Exactly solvable pieces for the spin-1/2 Heisenberg model on the triangle-decorated Union Jack lattice, J = (1, 1, 1, 1, 1)

Spins 1/2 sit on the infinite Union Jack lattice with an extra site joined to both ends of every bond. Its 2D cell has eight sites (A, B, C1, C2, D1 to D4), and A(1,0) is A shifted by (1,0) cells. Each cell's 18 bonds form five symmetry classes:
class 1, J₁ = 1: A–A(1,0), A–A(0,1) (original bonds, making a connected net)
class 2, J₂ = 1: A–C1, A–C1(−1,0), A–C2, A–C2(0,1) (making a connected net)
class 3, J₃ = 1: A–B, A–B(−1,0), A–B(0,1), A–B(−1,1) (original bonds, making a connected net)
class 4, J₄ = 1: A–D1, A–D2, A–D3, A–D4(−1,0) (making four-arm stars)
class 5, J₅ = 1: B–D1, B–D2(0,−1), B–D3(1,−1), B–D4 (making four-arm stars)
H = Σ J Sᵢ·Sⱼ counts each bond once, with ħ = 1. Bound the ground-state energy per site, e.

Decimal bounds are rounded outwards (lower ones down, upper ones up). Gaps and percentages come from the printed numbers.

Let cₖ be the mean of ⟨S·S⟩ over class k. The classes have 1/4, 1/2, 1/2, 1/2 and 1/2 bonds per site, so e = (1/4)c₁ + (1/2)c₂ + (1/2)c₃ + (1/2)c₄ + (1/2)c₅. An operator inequality on a small piece, averaged over its symmetry copies, constrains c₁, c₂, c₃, c₄ and c₅ in any state. Minimizing e under such constraints gives a lower bound. A piece's sites are numbered as listed, and a sum of spins shares its letter with its quantum number.

Single bonds allow −3/4 ≤ c₁, c₂, c₃, c₄, c₅ ≤ 1/4, so e ≥ −27/16, with the optimum c = (−3/4, −3/4, −3/4, −3/4, −3/4).

Stars.
(a) On the eight-arm star {A, C1, C2, D1, D2, D3, C1(−1,0), C2(0,1), D4(−1,0)}, K = S₂+…+S₉ and T = S₁+K give S₁·K = (1/2)T(T+1) − (1/2)K(K+1) − 3/8, with minimum −5/2 at (K, T) = (4, 7/2) (next −2 at (3, 5/2), then −3/2 at (2, 3/2)). Its bonds 1–2, 1–3, 1–7, 1–8 (class 2) and 1–4, 1–5, 1–6, 1–9 (class 4) give 4c₂ + 4c₄ ≥ −5/2, which the last optimum's −6 violates.
(b) The eight-arm star {B, A, D1, D4, A(1,0), A(0,−1), D2(0,−1), A(1,−1), D3(1,−1)} has the levels of (a). Its bonds 1–2, 1–5, 1–6, 1–8 (class 3) and 1–3, 1–4, 1–7, 1–9 (class 5) give 4c₃ + 4c₅ ≥ −5/2, which the last optimum's −6 violates.
(c) On the twelve-arm star {A, C1, C2, D1, D2, D3, A(1,0), A(−1,0), A(0,1), A(0,−1), C1(−1,0), C2(0,1), D4(−1,0)}, K = S₂+…+S₁₃ and T = S₁+K give S₁·K = (1/2)T(T+1) − (1/2)K(K+1) − 3/8, with minimum −7/2 at (K, T) = (6, 11/2) (next −3 at (5, 9/2), then −5/2 at (4, 7/2)). Its four class-1, four class-2 and four class-4 bonds give 4c₁ + 4c₂ + 4c₄ ≥ −7/2, which the last optimum's −9 violates.
By (a), (b) and (c), e = (1/16)(4c₂ + 4c₄) + (1/8)(4c₃ + 4c₅) + (1/16)(4c₁ + 4c₂ + 4c₄) ≥ −5/32 − 5/16 − 7/32 = −11/16, now at c = (−1/4, −1/4, −1/4, −3/8, −3/8).

Simplices.
(d) On the triangle {A, C1, A(1,0)}, T = S₁+S₂+S₃ gives S₁·S₂ + S₁·S₃ + S₂·S₃ = (1/2)T(T+1) − 9/8, with minimum −3/4 at T = 1/2 (next 3/4 at 3/2). Its bonds 1–3 (class 1) and 1–2, 2–3 (class 2) give c₁ + 2c₂ ≥ −3/4, which the last optimum's −3/4 just meets.
(e) The triangle {A, B, D1} has the levels of (d). Its bonds 1–2 (class 3), 1–3 (class 4) and 2–3 (class 5) give c₃ + c₄ + c₅ ≥ −3/4, which the last optimum's −1 violates.
By (d) and (e), e = (1/4)(c₁ + 2c₂) + (1/2)(c₃ + c₄ + c₅) ≥ −3/16 − 3/8 = −9/16, now at c = (−1/4, −1/4, −1/4, −3/8, −1/8).

Complete multipartite pieces gain nothing, as c = (−1/4, −1/4, −1/4, −3/8, −1/8) still satisfies all 8 inequalities kept for these pieces, which aren't listed here.

Pieces with weighted inner bonds.
(f) On the four-triangle windmill {B, A, D1, D4, A(1,0), A(0,−1), D2(0,−1), A(1,−1), D3(1,−1)}, K = S₂+S₃, L = S₄+S₅, M = S₆+S₇, N = S₈+S₉, P = K+L+M+N and T = S₁+P give 2S₁·P + S₈·S₉ + S₆·S₇ + S₄·S₅ + S₂·S₃ = T(T+1) − P(P+1) + (1/2)N(N+1) + (1/2)M(M+1) + (1/2)L(L+1) + (1/2)K(K+1) − 15/4, with minimum −4 at (K, L, M, N, P, T) = (0, 0, 0, 1, 1, 1/2), (0, 0, 1, 1, 2, 3/2), (0, 1, 1, 1, 3, 5/2) and (1, 1, 1, 1, 4, 7/2) (next −3), up to swapping like groups of sites. Its four class-3, four class-4 and four class-5 bonds, counted with their weights, give 8c₃ + 4c₄ + 8c₅ ≥ −4, which the last optimum's −9/2 violates.
(g) The four-triangle windmill {A, C1, A(1,0), C2, A(0,−1), A(−1,0), C1(−1,0), A(0,1), C2(0,1)} has the levels of (f). Its four class-1 and eight class-2 bonds, counted with their weights, give 8c₁ + 12c₂ ≥ −4, which the last optimum's −5 violates.
The new optimum also rests on a piece of an earlier kind.
(h) On the four-arm star {A, D1, D2, D3, D4(−1,0)}, K = S₂+S₃+S₄+S₅ and T = S₁+K give S₁·K = (1/2)T(T+1) − (1/2)K(K+1) − 3/8, with minimum −3/2 at (K, T) = (2, 3/2) (next −1 at (1, 1/2), then 0 at (0, 1/2)). Its four bonds of class 4 give 4c₄ ≥ −3/2, which the last optimum's −3/2 just meets.
By (h), (a), (f) and (g), e = (1/32)(4c₄) + (1/32)(4c₂ + 4c₄) + (1/16)(8c₃ + 4c₄ + 8c₅) + (1/32)(8c₁ + 12c₂) ≥ −3/64 − 5/64 − 1/4 − 1/8 = −1/2, now at c = (−1/8, −1/4, 1/16, −3/8, −3/8).

Trial states give upper bounds.
Point the spins in a plane, with A at 0°, B at 120°, C1 at 120°, C2 at 180°, D1 at 240°, D2 at 240°, D3 at 120°, D4 at 0°, and turn them by 240° and 0° per cell along the two axes. Then c₁ = (1/8)cos 0° + (1/8)cos 120°, c₂ = (1/8)cos 120° + (1/8)cos 180°, c₃ = (1/4)cos 120°, c₄ = (1/4)cos 120° and c₅ = (1/4)cos 120°, so e ≤ −17/64 < −0.2656.
Put C1, C2, D1, D2, D3 and D4 down and A and B up in every cell. Then 0 of 2, 4 of 4, 0 of 4, 4 of 4 and 4 of 4 bonds are antiparallel, so c = (1/4, −1/4, 1/4, −1/4, −1/4) and e ≤ −3/16 = −0.1875.
On each antiparallel bond, with i up and j down, now apply exp(−2iθ SˣᵢSʸⱼ), and write s = sin θ, u = cos θ. These gates commute, and a partner of spin S shortens a site's mean spin by u^(2S). Summing 2S over a site's partners gives m = 8 (A), 4 (B) and 2 (C1, C2, D1, D2, D3, D4). With g = uᵐ⁻¹, a gated bond's ⟨S·S⟩ is multiplied by gᵢgⱼ + s(gᵢ + gⱼ), and any other's by u^(2S) for each partner that its ends don't share:
  c₁ = (1/4)u¹⁴
  c₂ = −(1/4)u⁸ − (1/4)su − (1/4)su⁷
  c₃ = (1/4)u¹⁰
  c₄ = −(1/4)u⁸ − (1/4)su − (1/4)su⁷
  c₅ = −(1/4)u⁴ − (1/4)su − (1/4)su³
At s = 0.4, c ≈ (0.07377, −0.27044, 0.10455, −0.27044, −0.34504) and e ≤ −0.3722.
Or isolate the two-arm star {A, C1, C2} and the four-arm star {B, D1, D4, D2(0,−1), D3(1,−1)}, repeated in every cell. Rotation-averaged ground states make all other bonds vanish. On {A, C1, C2}, K = S₂+S₃ and T = S₁+K give S₁·K = (1/2)T(T+1) − (1/2)K(K+1) − 3/8, with minimum −1 at (K, T) = (1, 1/2). On {B, D1, D4, D2(0,−1), D3(1,−1)}, the levels are those of (h). So e ≤ (−1 − 3/2)/8 = −5/16 = −0.3125.

Each row keeps the pieces above it, except in the last column. Gaps run from the exact fractions above to the −0.3722 of the gated state, relative to its magnitude.
pieces added | inequalities kept for these pieces (the strongest for each left side) | e ≥ | gap | e ≥ from these and single bonds
single bonds | 10 | −1.6875 | 353% | −1.6875
stars | 22 | −0.6875 | 85% | −0.6875
simplices | 3 | −0.5625 | 51% | −0.5625
complete multipartite pieces | 8 | −0.5625 | 51% | −1.3125
pieces with weighted inner bonds | 57 | −0.5000 | 34% | −0.5512
The last column also rests on:
  c₁ + c₃ + c₄ + c₅ ≥ −2, from equal weights on the square {A, B, D1, A(1,0)} (opposite corners first)
  2c₂ + 2c₃ ≥ −2, from equal weights on the square {A, A(1,0), B, C1} (opposite corners first)
  2c₃ + c₄ + 6c₅ ≥ −11/4, from weights 2 (1–2, 1–3, 1–4, 1–5) and 1 (4–5) on the 5-site piece {B, D4, D2(0,−1), A, D1}
  8c₃ + 8c₄ + 4c₅ ≥ −4, from weights 2 (1–2, 1–3, 1–4, 1–5, 1–6, 1–7, 1–8, 1–9) and 1 (2–3, 4–5, 6–7, 8–9) on the four-triangle windmill {A, B, D1, D2, B(0,1), D3, B(−1,1), B(−1,0), D4(−1,0)}
  for complete multipartite pieces, e = (1/4)c₂ + (1/4)c₄ + (1/4)c₅ + (1/4)(c₁ + c₃ + c₄ + c₅) + (1/8)(2c₂ + 2c₃) ≥ −3/16 − 3/16 − 3/16 − 1/2 − 1/4 = −21/16
  for pieces with weighted inner bonds, e = (1/12)(−c₁) + (1/22)(−c₃) + (1/22)(2c₃ + c₄ + 6c₅) + (5/88)(8c₃ + 8c₄ + 4c₅) + (1/24)(8c₁ + 12c₂) ≥ −1/48 − 1/88 − 1/8 − 5/22 − 1/6 = −97/176
Of the inequalities kept in all rows together, 78 aren't printed above, as no bound in the table needs them.

So −0.5000 ≤ e ≤ −0.3722. The gated state leaves slack 0.4182 in (h), 0.3365 in (a), 0.9943 in (f) and 1.3449 in (g). Multiplied by 1/32, 1/32, 1/16 and 1/32, that is 10%, 8%, 49% and 33% of the gap of 0.1278. With e ≤ −0.3722, single bonds and the lettered inequalities force c₂ ≥ −0.500; c₄ ≥ −0.375.

Varying J₅ alone also uses:
  4c₂ ≥ −3/2, from equal weights on the four-arm star {A, C1, C2, C1(−1,0), C2(0,1)}
  4c₅ ≥ −3/2, from equal weights on the four-arm star {B, D1, D4, D2(0,−1), D3(1,−1)}
  4c₂ + 4c₃ + 4c₄ ≥ −7/2, from equal weights on the twelve-arm star {A, B, C1, C2, D1, D2, D3, B(−1,0), B(0,1), C1(−1,0), C2(0,1), D4(−1,0), B(−1,1)}
  8c₃ + 8c₄ + 4c₅ ≥ −4, as above
The bound is then a broken line:
J₅ | optimal c | e ≥
0 to 3/8 | (−1/8, −1/4, −1/4, −3/8, 1/4) | −15/32 + (1/8)J₅
3/8 to 1/2 | (1/16, −3/8, −1/4, −1/4, 0) | −27/64
1/2 to 3/4 | (1/16, −3/8, −1/8, −1/4, −1/4) | −23/64 − (1/8)J₅
3/4 to 2 | (−1/8, −1/4, 1/16, −3/8, −3/8) | −5/16 − (3/16)J₅